Handy–Bessis bounds for a superconducting island with Josephson energy −15 cos φ − 4 cos 2φ + 1.6 cos 3φ

A superconducting island has H = 4n² + V in units of its charging energy e²/2C, with V = −15 cos φ − 4 cos 2φ + 1.6 cos 3φ. The phase φ has period 2π, and n = −i d/dφ counts Cooper pairs, with no cut-off. V has a local minimum of −17.4 at φ = 0; a local minimum of 9.40 at φ = π; local maxima of 11.8 at φ ≈ ±2.32. Bound the lowest level, E₀.

Bounds, including derived ones, are rounded outwards (lower ones down, upper ones up). Widths come from the printed numbers.

The lowest state has no node, so cₜ = ∫ψ cos tφ dφ are the moments of a positive measure. For a test function h, (H − E)h = R with
  R = −4h″ + (−15 cos φ − 4 cos 2φ + 1.6 cos 3φ − E)h.
At E = E₀, ∫Rψ dφ = 0. Taking h = cos tφ gives
  0.8cₜ₊₃ − 2cₜ₊₂ − 7.5cₜ₊₁ + [4t² − E]cₜ − 7.5cₜ₋₁ − 2cₜ₋₂ + 0.8cₜ₋₃ = 0
With c₀ = 1, in terms of E, c₁ and c₂,
  c₃ = 0.625E + 9.375c₁ + 2.5c₂
  c₄ = (150 + 25E + 335c₁ + 20Ec₁ + 234c₂)/16
  c₅ = (1660 + 625E + 9511c₁ + 200Ec₁ + 2560c₂ + 80Ec₂)/64
  c₆ = (9711 + 700E + 50E² + 9500c₁ + 2000Ec₁ + 8575c₂ + 400Ec₂)/64
  c₇ = (−65280 + 5875E + 2000E² + 90213c₁ + 17200Ec₁ + 800E²c₁ − 222260c₂ + 23360Ec₂)/512

Their Toeplitz matrix must be positive. Where that fails, some h has R > 0, which the integral above forbids at E₀. At E = −11.53,
  h = 8.55 + 10.5 cos φ + 4 cos 2φ + cos 3φ
  h″ = −10.5 cos φ − 16 cos 2φ − 9 cos 3φ
  R = 12.6315 − 14.985 cos φ − 1.93 cos 2φ + 10.21 cos 3φ − 7.1 cos 4φ + 1.2 cos 5φ + 0.8 cos 6φ
R is positive, with minimum 0.30 at φ ≈ ±0.415. As h > 0 too, the local energy E + R/h exceeds E, and E₀ > −11.53 (Barta).
At E = −11.3,
  h = −6.05 − 10.9 cos φ − 3 cos 2φ − cos 3φ
  h″ = 10.9 cos φ + 12 cos 2φ + 9 cos 3φ
  R = 18.585 − 32.12 cos φ + 22.83 cos 2φ − 12.68 cos 3φ + 4.78 cos 4φ − 0.4 cos 5φ − 0.8 cos 6φ
R is positive, with minimum 0.18 at φ ≈ ±0.911. Here h changes sign at φ ≈ ±2.12. Kept only where h < 0, so that hR < 0, the test function is a trial state of energy below E, so E₀ < −11.3.
The table has the best bounds found as more moments are used, each with an exactly checked h. Diagonalization guides the search for E. The interval's width is relative to the first excitation energy, E₁ − E₀ ≈ 11.8.

moments up to | largest parity block | E₀ | width | seconds
harmonic 4 | 3 | [−15.6, 4.1] | 1.7 | 0.03
harmonic 6 | 4 | [−11.50, −11.32] | 0.015 | 0.03
harmonic 8 | 5 | [−11.420, −11.379] | 0.0035 | 0.02
harmonic 10 | 6 | [−11.39979, −11.39964] | 1.3×10⁻⁵ | 0.03
harmonic 12 | 7 | [−11.399723, −11.399699] | 2.0×10⁻⁶ | 0.04
harmonic 14 | 8 | [−11.3997111, −11.3997108] | 2.5×10⁻⁸ | 0.05

E₀ is concave in the coefficient of cos φ in V, with slope ⟨cos φ⟩. The same method gives E₀ ≥ −12.246081 at −16 and E₀ ≥ −10.557189 at −14. The chords to E₀ ≤ −11.3997108 at −15 put ⟨cos φ⟩ in [0.8425, 0.8464], and diagonalization gives 0.8445.

Let E* be the lowest level for V = −15 cos φ − 4 cos 2φ + 0.8 cos 3φ. With test functions h,
  R = −4h″ + (−15 cos φ − 4 cos 2φ + 0.8 cos 3φ − E)h
  0.4cₜ₊₃ − 2cₜ₊₂ − 7.5cₜ₊₁ + [4t² − E]cₜ − 7.5cₜ₋₁ − 2cₜ₋₂ + 0.4cₜ₋₃ = 0
  c₃ = 1.25E + 18.75c₁ + 5c₂
  c₄ = 18.75 + 6.25E + 88.75c₁ + 2.5Ec₁ + 42.75c₂
  c₅ = (1580 + 875E + 13009c₁ + 200Ec₁ + 4280c₂ + 40Ec₂)/16
At E = −12.1,
  h = 7.2 + 7 cos φ + 3 cos 2φ + cos 3φ
  h″ = −7 cos φ − 12 cos 2φ − 9 cos 3φ
  R = 29.02 − 32.6 cos φ − 1.7 cos 2φ + 17.36 cos 3φ − 10.7 cos 4φ − 0.8 cos 5φ + 0.4 cos 6φ
R is positive, with minimum 0.98 at φ = 0. Also h > 0, so E* > −12.1.
At E = −11,
  h = −3.4 − 8 cos φ − 2 cos 2φ − cos 3φ
  h″ = 8 cos φ + 8 cos 2φ + 9 cos 3φ
  R = 26.2 − 36.8 cos φ + 23.9 cos 2φ − 18.72 cos 3φ + 8.3 cos 4φ + 1.2 cos 5φ − 0.4 cos 6φ
R is positive, with minimum 1.5 at φ ≈ ±0.500. Here h changes sign at φ ≈ ±1.92, so E* < −11.
Moments up to harmonic 14 put E* in [−11.5883330, −11.5883329], and E* − E₀ in [−0.1886222, −0.1886218].